Ground-state bootstrap of a triangle of quartic oscillators

On the whole of ℝ³, with ħ = 1, H = ½(p_x² + p_y² + p_z²) + V and
  V = (x² + y² + z²) + 0.5(x⁴ + y⁴ + z⁴) − (xy + yz) + 0.5(x − z)⁴.
Bound the ground energy E₀ on both sides.

Bounds, including derived ones, are rounded outwards (lower ones down, upper ones up). Widths, growth factors and percentages come from the printed numbers, and keep two significant digits.

Expanded, V = x⁴ − 2x³z + 3x²z² − 2xz³ + 0.5y⁴ + z⁴ + x² − xy + y² − yz + z². The ground state is invariant under (x, y, z) → (−x, −y, −z) and (x, z) → (z, x). The partial derivatives of V are
  V_x = 4x³ − 6x²z + 6xz² − 2z³ + 2x − y
  V_y = 2y³ − x + 2y − z
  V_z = −2x³ + 6x²z − 6xz² + 4z³ − y + 2z
Stationarity, ⟨[H, O]⟩ = 0, gives
  O = xp_x: ⟨p_x²⟩ = 4⟨x⁴⟩ − 6⟨x³z⟩ + 6⟨x²z²⟩ − 2⟨xz³⟩ + 2⟨x²⟩ − ⟨xy⟩
  O = yp_y: ⟨p_y²⟩ = 2⟨y⁴⟩ − ⟨xy⟩ + 2⟨y²⟩ − ⟨yz⟩
  O = xp_y − yp_x: −4⟨x³y⟩ + 6⟨x²yz⟩ + 2⟨xy³⟩ − 6⟨xyz²⟩ + 2⟨yz³⟩ − ⟨x²⟩ − ⟨xz⟩ + ⟨y²⟩ = 0
  O = yp_z − zp_y: −2⟨x³y⟩ + 6⟨x²yz⟩ − 6⟨xyz²⟩ − 2⟨y³z⟩ + 4⟨yz³⟩ + ⟨xz⟩ − ⟨y²⟩ + ⟨z²⟩ = 0
So E₀ = ⟨ε⟩, with ε = 3x⁴ − 6x³z + 9x²z² − 6xz³ + 1.5y⁴ + 3z⁴ + 2x² − 2xy + 2y² − 2yz + 2z².

Every state has ⟨O†O⟩ ≥ 0, and the ground state also has ⟨O†[H, O]⟩ ≥ 0, as O cannot lower its energy. For O = ∂_x + W, with a polynomial W, these are ⟨P⟩ ≥ 0 and ⟨N⟩ ≥ 0, where
  P = xV_x + W² − W_x, N = ½V_xx − 2WV_x + 0.5|∇W|², and likewise in the other variables.

From below:
  O = ∂_x + 2x − 0.3y − 0.3z: P₁ = 4x⁴ − 6x³z + 6x²z² − 2xz³ + 6x² − 2.2xy − 1.2xz + 0.09y² + 0.18yz + 0.09z² − 2
  O = ∂_y − 0.3x + 1.6y − 0.3z: P₂ = 2y⁴ + 0.09x² − 1.96xy + 0.18xz + 4.56y² − 1.96yz + 0.09z² − 1.6
  O = ∂_z − 0.3x − 0.3y + 2z: P₃ = −2x³z + 6x²z² − 6xz³ + 4z⁴ + 0.09x² + 0.18xy − 1.2xz + 0.09y² − 2.2yz + 6z² − 2
  ε − 0.5P₁ − 0.5P₂ − 0.5P₃ = x⁴ − 2x³z + 3x²z² − 2xz³ + 0.5y⁴ + z⁴ − 1.09x² − 0.01xy + 1.11xz − 0.37y² − 0.01yz − 1.09z² + 2.8
This equals 2.42 + vᵀGv, where the positive pivots of G's Gaussian elimination show that it is a sum of squares:
  v = (z², yz, y², xz, xy, x², 1), G = [1, 0, −0.01, −1, 0.01, 0.98, −0.545; 0, 0.02, 0, −0.01, −0.0001, 0.01, −0.005; −0.01, 0, 0.5, 0.0001, 0, −0.01, −0.185; −1, −0.01, 0.0001, 1.04, −0.01, −1, 0.555; 0.01, −0.0001, 0, −0.01, 0.02, 0, −0.005; 0.98, 0.01, −0.01, −1, 0, 1, −0.545; −0.545, −0.005, −0.185, 0.555, −0.005, −0.545, 0.38], pivots ≈ 1.0, 0.020, 0.50, 0.035, 0.020, 0.023, 0.0069
Hence E₀ ≥ 2.42.

From above:
  O = ∂_x + 2.7x − 0.2z: N₄ = −21.6x⁴ + 34x³z − 34.8x²z² + 13.2xz³ − 0.8z⁴ − 4.8x² + 5.4xy − 5.2xz − 0.4yz + 3z² + 4.665
  O = ∂_y + 2.2y: N₅ = −8.8y⁴ + 4.4xy − 5.8y² + 4.4yz + 3.42
  O = ∂_z − 0.2x + 2.7z: N₆ = −0.8x⁴ + 13.2x³z − 34.8x²z² + 34xz³ − 21.6z⁴ + 3x² − 0.4xy − 5.2xz + 5.4yz − 4.8z² + 4.665
  −ε − 0.19N₄ − 0.24N₅ − 0.19N₆ = 1.256x⁴ − 2.968x³z + 4.224x²z² − 2.968xz³ + 0.612y⁴ + 1.256z⁴ − 1.658x² − 0.006xy + 1.976xz − 0.608y² − 0.006yz − 1.658z² − 2.5935
This equals −3.33 + vᵀGv:
  v = (z², yz, y², xz, xy, x², 1), G = [1.256, 0, −0.01, −1.484, 0.007, 1.2, −0.829; 0, 0.02, 0, −0.007, −0.017, 0.007, −0.003; −0.01, 0, 0.612, 0.017, 0, −0.01, −0.304; −1.484, −0.007, 0.017, 1.824, −0.007, −1.484, 0.988; 0.007, −0.017, 0, −0.007, 0.02, 0, −0.003; 1.2, 0.007, −0.01, −1.484, 0, 1.256, −0.829; −0.829, −0.003, −0.304, 0.988, −0.003, −0.829, 0.7365], pivots ≈ 1.3, 0.020, 0.61, 0.068, 0.0052, 0.042, 0.013
Hence E₀ ≤ 3.33.

Give weight 1 to x, y and z and weight 2 to each momentum. Both conditions, for all O up to a total weight, and stationarity, for products of two such O, form a semidefinite program in the moments. Its least and greatest ⟨H⟩ bound E₀, and its duals are checked exactly. The width between the bounds is relative to the zero-point energy, E₀ − min V ≈ 2.74.

constraints | free moments | lower | upper | width | seconds
⟨V⟩ with position moments only | 13 | −0.0001 | none | — | 0.03
weight 2, without ⟨O†[H, O]⟩ ≥ 0 | 12 | 2.43 | none | — | 0.04
weight 2 (13 operators) | 12 | 2.43 | 3.22 | 0.29 | 0.08
weight 3 (32 operators) | 32 | 2.7376 | 2.762 | 0.0089 | 0.2
weight 4 (71 operators) | 65 | 2.7392207 | 2.73937 | 5.4×10⁻⁵ | 1
weight 5 (140 operators) | 129 | 2.73922569 | 2.73922580 | 4.0×10⁻⁸ | 9

Trial states give E₀ ≤ 2.839 (Hartree product) and E₀ ≤ 2.73922570 (24 oscillator states a variable). The bootstrap's upper bound passes the first at weight 3.

With constraints left out at weight 4, each bound's distance from the opposite end of the best interval, [2.73922569, 2.73922570], grows by the factor in brackets:

restriction | lower | upper
no O above weight 2 mixes three variables | 2.7392200 (×1.1) | 2.73940 (×1.2)
⟨O†O⟩ only without momenta | 2.62 (×24000) | 2.757 (×120)
⟨O†[H, O]⟩ ≥ 0 only to weight 3, stationarity kept | 2.7376 (×330) | 2.762 (×160)
no O of weight 4 acts on x or z | 2.7380 (×250) | 2.755 (×110)
no O of weight 4 acts on y | 2.73880 (×85) | 2.7454 (×43)

The same constraints bound other means. The further columns are uncertified.

mean of | certified at weight 4 | a loose optimum at weight 2, without ⟨O†[H, O]⟩ ≥ 0 | Hartree product state
x² | [0.23835, 0.23841] | 0.27 | 0.21
y² | [0.28321, 0.28334] | 0.34 | 0.27
xy | [0.04351, 0.04357] | 0.063 | 0 within 10⁻⁴
xz | [0.05418, 0.05424] | 0.049 | 0 within 10⁻⁴
x⁴ | [0.16222, 0.16227] | 0.12 | 0.13
p_x² | [1.13616, 1.13627] | 0.98 | 1.19

The variance of y is at least 0.283, so the dipole sum rule makes its polarizability at least 4 × 0.283² ≥ 0.320. A Gaussian with variances 0.21, 0.26 and 0.21 gives E₀ ≤ 2.850, above the best upper bound by 4.0% of the zero-point energy. The harmonic approximation min V + ½Σω, with min V ≈ 0 and ω ≈ 0.77, 1.41, 1.85, gives 2.015, which is provably too low.